Bose–Hubbard model on the zincblende lattice at filling 3/2

Each site of the infinite zincblende lattice (the diamond net, with A and B sites alternating) holds any number of bosons, n = b†b. An A site (1/2 of all) has 4 neighbours, and a B site has 4 neighbours.
H = −Σ_⟨ij⟩ K_ij + Σ u_i, with K_ij = b_i†b_j + h.c. and u = 6n(n − 1), to which B sites add 3n.
Bound e, the lowest energy per site at mean density ⟨n⟩ = 3/2.

Bounds and percentage ranges are rounded outwards (lower ends down, upper ends up). Gaps and other percentages come from the printed numbers.

Anderson's bound writes H as a sum of overlapping cluster Hamiltonians h, each at least its lowest level. A chemical potential handles the density: replacing u by v = u − 8n shifts e by −12. Each h conserves N = Σ n, so small N can be diagonalized (levels at or near the minimum are rounded down, to certified floors). For the tail of large N, h is bounded by a sum of one-site floors, since ±K_ij ≤ n_i + n_j.
A bond, from A to B, has h = −K₁₂ + ¼v₁ + ¼v₂. On |0, 3⟩, |1, 2⟩, |2, 1⟩, |3, 0⟩ it is [21/4, −√3, 0, 0; −√3, −3/2, −2, 0; 0, −2, −9/4, −√3; 0, 0, −√3, 3]. For N = 0…4 the lowest levels are 0, −2.693, −4.279, −4.2827, −2.9. For whole n the floor is 1.5n² − 4.5n ≥ 3n − 9 on A and 1.5n² − 3.75n ≥ 3n − 7.5 on B, so h ≥ 3N − 16.5, which is at least −1.5 from N = 5 on. So e ≥ 12 + 2 × (−4.2827) ≥ 3.434.

For the star of bonds around an A site, let h be 0.46u − 5.55n at the centre, plus the mean of 0.28u − 3.19n − 1.48K over its 4 neighbours. For N = 0…13 the lowest levels are 0, −5.658, −7.059, −8.096, −8.935, −9.596, −10.055, −10.277, −10.2921, −10.111, −9.729, −9.131, −8.327, −7.323. For whole n the floor is 2.76n² − 9.79n ≥ 1.2n − 10.94 on the centre and 0.42n² − 1.3775n ≥ 1.2n − 3.9525 on each of 4 tips, so h ≥ 1.2N − 26.75, which is at least −9.95 from N = 14 on.
For the star of bonds around a B site, let h be 0.72u − 7.75n at the centre, plus the mean of 0.54u − 5.39n − 2.52K over its 4 neighbours. For N = 0…12 the lowest levels are 0, −5.936, −8.069, −9.895, −11.451, −12.702, −13.469, −13.8233, −13.824, −13.47, −12.715, −11.551, −10.009. For whole n the floor is 4.32n² − 12.43n ≥ 1.4n − 10.38 on the centre and 0.81n² − 2.7875n ≥ 1.4n − 5.2725 on each of 4 tips, so h ≥ 1.4N − 31.47, which is at least −13.27 from N = 13 on.
The stars add up to H with u replaced by u − 10.94n, so e ≥ 16.41 + 1/2 × (−10.2921) + 1/2 × (−13.824) ≥ 4.351.

Trial states bound e from above. The best Gutzwiller product of one-site states that was found has probabilities P(0), P(1), … ≈ 0.020, 0.415, 0.496, 0.067, 0.002, <0.001, … with |⟨b⟩| = 1.07 on A, and 0.049, 0.555, 0.361, 0.034, 0.001, <0.001, … with |⟨b⟩| = 1.00 on B. From its unrounded amplitudes, on-site energy 9.149 and hopping −4.295 give e ≤ 4.854. Products of clusters of 2 sites, holding 1/4 of the bonds, give 4.817. Those of 4 sites, holding 3/8 of the bonds, give 4.796.

In the table, a cluster's bonds first have equal weights within a class, each with its share of its ends. Then each u, n and bond gets its own weight. The chemical potential is optimized for every entry. Sectors up to the listed N are certified one by one, on symmetric states, which hold the lowest level by Perron–Frobenius. A double star is a bond and every bond that touches it. Gaps from the reweighted bounds to 4.796 are relative to T = 4.32, the size of the hopping energy in the cluster product.
clusters | sites | N ≤ | states in the largest sector | e ≥ (equal) | e ≥ (reweighted) | gap | seconds
bonds | 2 | 24 | 25 | 3.434 | 3.434 | 32% | 0.1
stars | 5, 5 | 13 | 194 | 4.332 | 4.359 | 10% | 0.6
hexagons | 6 | 15 | 2706 | 4.284 | 4.284 | 12% | 0.5
double stars | 8 | 24 | 143468 | 4.434 | 4.478 | 7.4% | 190

Once averaged over the lattice's symmetries, a state has the same ⟨n⟩, ⟨u⟩ and ⟨K⟩ throughout each class, and reweighting exploits that. The optimum of the equally weighted double stars has these uncertified averages:
part | averages | its best share of the class's u or K
α: 1 B site of degree 4 | ⟨n⟩ = 1.38, ⟨u⟩ = 9.71 | 0.72
β: 1 A site of degree 4 | ⟨n⟩ = 1.62, ⟨u⟩ = 8.47 | 0.68
γ: 3 B sites of degree 1 | ⟨n⟩ = 1.38, ⟨u⟩ = 9.38 | 0.28
δ: 3 A sites of degree 1 | ⟨n⟩ = 1.62, ⟨u⟩ = 8.31 | 0.32
1 bond α–β | ⟨K⟩ = 2.08 | 0.29
3 bonds β–γ | ⟨K⟩ = 2.30 | 0.34
3 bonds α–δ | ⟨K⟩ = 2.31 | 0.37
After reweighting, ⟨u⟩ = 9.60 on B sites, ⟨u⟩ = 8.40 on A sites and ⟨K⟩ = 2.26 on bonds. Leaving the weights of n, of u or of the bonds unoptimized gives 4.460, 4.452 or 4.443. With all weights free, also making equivalent sites agree on every P(n) up to n = 5 adds nothing visible. At the reweighted optimum (4.478) the 8-site cluster has N = 12. Thus 4.478 ≤ e ≤ 4.796, and the Gutzwiller bound is too high by 1.3% to 8.8% of T.

With the hopping scaled by s, using reweighted stars:
s | e ≥ | Gutzwiller e ≤ | its largest |⟨b⟩|
1/4 | 7.258 | 7.416 | 0.69
1/2 | 6.462 | 6.767 | 0.94
3/4 | 5.464 | 5.877 | 1.02
5/4 | 3.175 | 3.740 | 1.11
3/2 | 1.935 | 2.560 | 1.13
2 | −0.658 | 0.062 | 1.17
As e is concave in s, the true hopping energy at s = 1 is at least (−0.658 − 4.796)/1 = −5.454 and at most (4.796 − 6.462)/0.5 = −3.332.